Zero-point isotope shift between ⁹Be⁶³Cu and ⁹Be⁶⁵Cu

The ²Σ⁺ state of ⁹Be⁶³Cu, not rotating and with electron spin ignored, is modelled in cm⁻¹ on the whole line by

H = −4.191301 d²/dx² + V, V = 12070y² + 700y³ − 400y⁴ − 600y⁵, y = 1 − e⁻ˣ < 1.

Here x = 1.4(r − 2.112) for a bond length r in Å, and the reduced mass 7.883222 u gives the kinetic coefficient K = 4.191301. V was fitted to B3LYP/def2-TZVPP energies from 1.78 to 2.72 Å (rms error 2 cm⁻¹ about its unrounded minimum) and made to keep a single well outside that range; the rounded numbers define H.

For ⁹Be⁶⁵Cu (reduced mass 7.913732 u) V is the same and K = 4.175142. With E(K) the lowest eigenvalue, bound Δ = E(4.191301) − E(4.175142), and the rms spread of r in ⁹Be⁶³Cu. All claims are about this model, not about experiment.

Bounds, including derived ones and any figure marked "at least", are rounded outwards (lower ones down, upper ones up). Percentages of Δ come from the printed bounds, and ⟨V⟩ is the printed upper bound less the kinetic energy.

Sturm's theorem gives V ≥ 11575(y + 0.00084)² − 0.2, a Morse curve, so at each K used below

E(K) ≥ 1.00084√(11575K) − K/4 − 0.2.

This is 219.19 for ⁹Be⁶³Cu and 218.77 for ⁹Be⁶⁵Cu. The state exp(−px − be⁻ˣ) has kinetic energy Kp/2. For ⁹Be⁶³Cu, p = 53.14 and b = 53.6 give 111.36287 and ⟨V⟩ ≈ 112.46148, so E ≤ 223.82435, with energy variance 2.263. For ⁹Be⁶⁵Cu, p = 53.24 and b = 53.7 give 111.14228 and ⟨V⟩ ≈ 112.25229, so E ≤ 223.39457, with energy variance 2.244. From V ≥ 11600(y + 0.002)² − 2, the next levels are at least 651.3 and 650.1. Temple's inequality subtracts 2.263/427.48 and 2.244/426.71, leaving the lower bounds 223.81905 and 223.38931.

Subtracting gives −4.3 ≤ Δ ≤ 5.1 with the Morse bound, which does not even fix the sign. But H is linear in K, so E(K) is concave, and the slope Δ/0.016159 lies between those of chords reaching a distance h further out on either side, to fictitious masses. Errors in E are then multiplied by 0.016159/h, while curvature costs more as h grows. With h = 2, the Morse formula gives E(6.191301) ≥ 266.17 and E(2.175142) ≥ 158.06, so

(266.17 − 223.82435)/2 ≤ Δ/0.016159 ≤ (223.39457 − 158.06)/2, or 0.34 ≤ Δ ≤ 0.53.

The table repeats this with three grades of bound on E, each also calculated at the fictitious masses. The last multiplies the trial state by a sextic in y (7 ms per mass), which gives [223.8227276, 223.8227277] and [223.3929577, 223.3929579] for the two real ones.

Δ from | Morse | Temple | Temple, 7 functions
subtraction | [−4.3, 5.1] | [0.424, 0.436] | [0.4297697, 0.4297700]
h = 2 | [0.34, 0.53] | [0.38, 0.51] | [0.38, 0.51]
h = 0.6 | [0.28, 0.57] | [0.414, 0.448] | [0.414, 0.448]
h = 0.2 | [0.04, 0.81] | [0.423, 0.436] | [0.424, 0.436]
h = 0.04 | [−1.5, 2.3] | [0.4262, 0.4335] | [0.4283, 0.4313]
h = 0.008 | [−9, 10] | [0.418, 0.442] | [0.4291, 0.4304]

With the Morse bound, chords at h = 2 narrow the width from 2190% of Δ to 44%. With Temple's, chords at h = 0.04 narrow the width from 2.8% of Δ to 1.7%. With 7 functions, subtraction (7.0×10⁻⁵% of Δ) beats the best chords (0.30%, at h = 0.008). The table's best ends give 0.4297697 ≤ Δ ≤ 0.4297700 cm⁻¹. The harmonic rule √12070·(√4.191301 − √4.175142) = 0.433993 is too high by at least 0.0042; less the Morse term 0.016159/4 it is 0.429953, too high by at least 0.00018.

The slope dE/dK is ⟨−d²/dx²⟩. Chords to K = 4.191301 ± 0.004, with 11 functions, put it between 26.564 and 26.5769, so Heisenberg's inequality gives Var x ≥ 1/(4·26.5769). In the other direction, the sum rule Σₙ(Eₙ − E₀)|x₀ₙ|² = 4.191301 gives Var x ≤ 4.191301/(E₁ − E₀). From V ≥ 11650(y + 0.004)² − 5, E₂ ≥ 1078, and Lehmann's method with 10 functions proves E₁ − E₀ ≥ 441.7. Dividing by the scale 1.4 Å⁻¹, the rms spread of r in ⁹Be⁶³Cu lies in [6.927, 6.958] pm. A grid solution has 6.943 pm, with 0.85% of the sum rule beyond n = 1 (both uncertified). The harmonic value 6.8947 pm is too low by at least 0.032 pm.

Gaps and ratios use the printed bounds unless stated. Intermediate decimals and uncertified values are each rounded from full precision.